A one-dimensional atom A₃BC with contact forces

The real line holds three bosons A of mass 2 and charge −1, one particle B of mass 1 and charge −1 and a fixed centre C of charge 4. H = Σpᵢ²/2mᵢ + Σgᵢⱼδ(xᵢ − xⱼ) over ten pairs (ħ = 1), with the charges' products g(AA) = 1, g(AB) = 1, g(AC) = −4 and g(BC) = −4. Is A₃BC stable, and where is the bottom E of its spectrum?

Decimal bounds, including those on the margin of stability, are rounded outwards (lower ones down, upper ones up). Percentages come from the printed bounds.

A pair of reduced mass μ has the cusp exp(−κ|x|), with κ = −μg: κ(AA) = −1 × 1 = −1, κ(AB) = −1 × 2/3 = −2/3, κ(AC) = 4 × 2 = 8 and κ(BC) = 4 × 1 = 4. So AC is bound at −½ × 8 × 4 = −16 and BC is bound at −½ × 4 × 4 = −8.

Share each particle's kinetic energy equally among its attractive pairs (one for A, one for B), which then have reduced masses μ(AC) = 2 and μ(BC) = 1. Dropping the AA and AB repulsion leaves E ≥ −Σμg²/2 = −56.

Barta: E is at least the least Hψ/ψ of any positive ψ. The product ψ of the ten cusps cancels every δ, and decays in each gap at the rate a = Σκ of the pairs spanning it. With vᵢ = −∂ᵢ ln ψ/mᵢ, the ten orderings up to reflection have
ordering | a | v | Hψ/ψ = −Σ½mv² | probability
AAABC | 16/3, 38/3, 22, 28 | −8/3, −11/3, −14/3, −6, 0 | −181/3 | 0.0087
AAACB | 16/3, 38/3, 22, 2 | −8/3, −11/3, −14/3, 0, 2 | −133/3 | 0.1225
AABAC | 16/3, 38/3, 52/3, 28 | −8/3, −11/3, −14/3, −16/3, 0 | −539/9 | 0.0111
AABCA | 16/3, 38/3, 52/3, 16/3 | −8/3, −11/3, −14/3, 0, 8/3 | −347/9 | 0.0583
AACAB | 16/3, 38/3, 26/3, 2 | −8/3, −11/3, 0, 10/3, 2 | −101/3 | 0.3109
AACBA | 16/3, 38/3, 26/3, 16/3 | −8/3, −11/3, 0, 10/3, 8/3 | −299/9 | 0.1166
ABAAC | 16/3, 26/3, 52/3, 28 | −8/3, −10/3, −13/3, −16/3, 0 | −539/9 | 0.0162
ABACA | 16/3, 26/3, 52/3, 16/3 | −8/3, −10/3, −13/3, 0, 8/3 | −347/9 | 0.0852
ACAAB | 16/3, 52/3, 26/3, 2 | −8/3, 0, 13/3, 10/3, 2 | −39 | 0.2272
BAAAC | 2, 26/3, 52/3, 28 | −2, −10/3, −13/3, −16/3, 0 | −181/3 | 0.0433
The least value, in AAABC and BAAAC, proves E ≥ −181/3 ≥ −60.3334. The probabilities go as 1/Πa, and averaging with their unrounded values gives E ≤ −38.9384.

The v need not be a gradient. Squaring ∂ᵢ + mᵢvᵢ proves E ≥ −max Σ½mv² whenever the separation speeds of two neighbours, before and after their exchange, add up to at least −2g: −2 for AA, −2 for AB, 8 for AC and 8 for BC. The centre C keeps v = 0. The optimum rounds to this, with v reversed and negated in mirror images.
ordering | v | Σ½mv²
AAABC | −1.77, −2.77, −3.77, −5.4, 0 | 39.5987
AAACB | −2.38, −3.38, −4.38, 0, 2.6 | 39.6532
AABAC | −1.82, −2.82, −4.09, −4.46, 0 | 39.52045
AABCA | −2.39, −3.39, −4.47, 0, 3.54 | 39.72625
AACAB | −2.94, −3.94, 0, 3.62, 2.15 | 39.58285
AACBA | −2.95, −3.95, 0, 3.53, 3 | 39.53545
ABAAC | −1.9, −2.75, −3.48, −4.48, 0 | 39.57205
ABACA | −2.44, −3.13, −4.05, 0, 3.52 | 39.64495
ACAAB | −3.5, 0, 4.06, 3.06, 1.75 | 39.62845
BAAAC | −1.35, −2.5, −3.5, −4.5, 0 | 39.66125
In AACAB, for instance, AA has 2 × (−1) = −2, AC has 3.94 + 4.06 = 8 with ACAAB, CA has 3.62 + 4.38 = 8 with AAACB and AB has −1.47 − 0.53 = −2 with AACBA. Hence E ≥ −39.72625.

For an upper bound, let the rate in a gap depend freely on the two groups that it separates: a = 5.8 for A–A₂BC, 2.1 for B–A₃C, 26.4 for C–A₃B, 13.1 for A₂–ABC, 9 for AB–A₂C, 17.1 for AC–A₂B and 21.7 for BC–A₃.
ordering | probability, rounded to sum to 1 | v | Σ½mv² | contacts Σga
AAABC | 0.0099 | −2.9, −3.65, −4.3, −4.7, 0 | 51.27 | 5.8 + 13.1 + 21.7 − 105.6 = −65
AAACB | 0.1251 | −2.9, −3.65, −4.3, 0, 2.1 | 42.43 | 5.8 + 13.1 − 86.8 − 8.4 = −76.3
AABAC | 0.0126 | −2.9, −3.65, −4, −4.65, 0 | 51.36 | 5.8 + 13.1 + 17.1 − 105.6 = −69.6
AABCA | 0.0575 | −2.9, −3.65, −4, 0, 2.9 | 38.14 | 5.8 + 13.1 − 68.4 − 23.2 = −72.7
AACAB | 0.3017 | −2.9, −3.65, 0, 3.45, 2.1 | 35.84 | 5.8 − 52.4 − 36 + 2.1 = −80.5
AACBA | 0.1092 | −2.9, −3.65, 0, 3.2, 2.9 | 35.26 | 5.8 − 52.4 − 36 + 5.8 = −76.8
ABAAC | 0.0184 | −2.9, −3.2, −4.05, −4.65, 0 | 51.56 | 5.8 + 9 + 17.1 − 105.6 = −73.7
ABACA | 0.0837 | −2.9, −3.2, −4.05, 0, 2.9 | 38.34 | 5.8 + 9 − 68.4 − 23.2 = −76.8
ACAAB | 0.2311 | −2.9, 0, 4.05, 3.45, 2.1 | 38.92 | −23.2 − 68.4 + 9 + 2.1 = −80.5
BAAAC | 0.0508 | −2.1, −3.45, −4.05, −4.65, 0 | 52.13 | 2.1 + 9 + 17.1 − 105.6 = −77.4
The unrounded entries give E ≤ −39.1178, and sums of 3, 8 and 24 such functions, with identical particles told apart and then symmetrized, give −39.1776, −39.2433 and −39.2868 (2.9 s).

Against E ≤ −39.2868, relative gaps are 43% for shared kinetic energy, 54% for Barta and 0.84% for the unrounded v, whose bound is −39.6157 (70 ms). Dropping the AA repulsion lowers that to −49.680. Dropping the AB repulsion lowers that to −45.603. Uncertified, the optimum's multipliers (and the trial state) give probability 0.271 (0.291) to AACAB, 0.233 (0.237) to ACAAB and 0.125 (0.122) to AAACB, the trial state's three likeliest orderings, while ⟨δ⟩ is 2.79 (2.96) for AA, 1.45 (1.51) for AB, 6.83 (6.85) for AC and 2.50 (2.47) for BC.

The same bound on the fragments gives thresholds of at least −37.6294 for B + A₃C, at least −31.9597 for A + A₂BC, at least −28.3756 for AB + A₂C, at least −21.5927 for A₂ + ABC, −16 for AC + A₂B, −8 for BC + A₃ and 0 for C + A₃B. So A₃BC is stable, by at least 1.6574, or about 4.2% of |E|.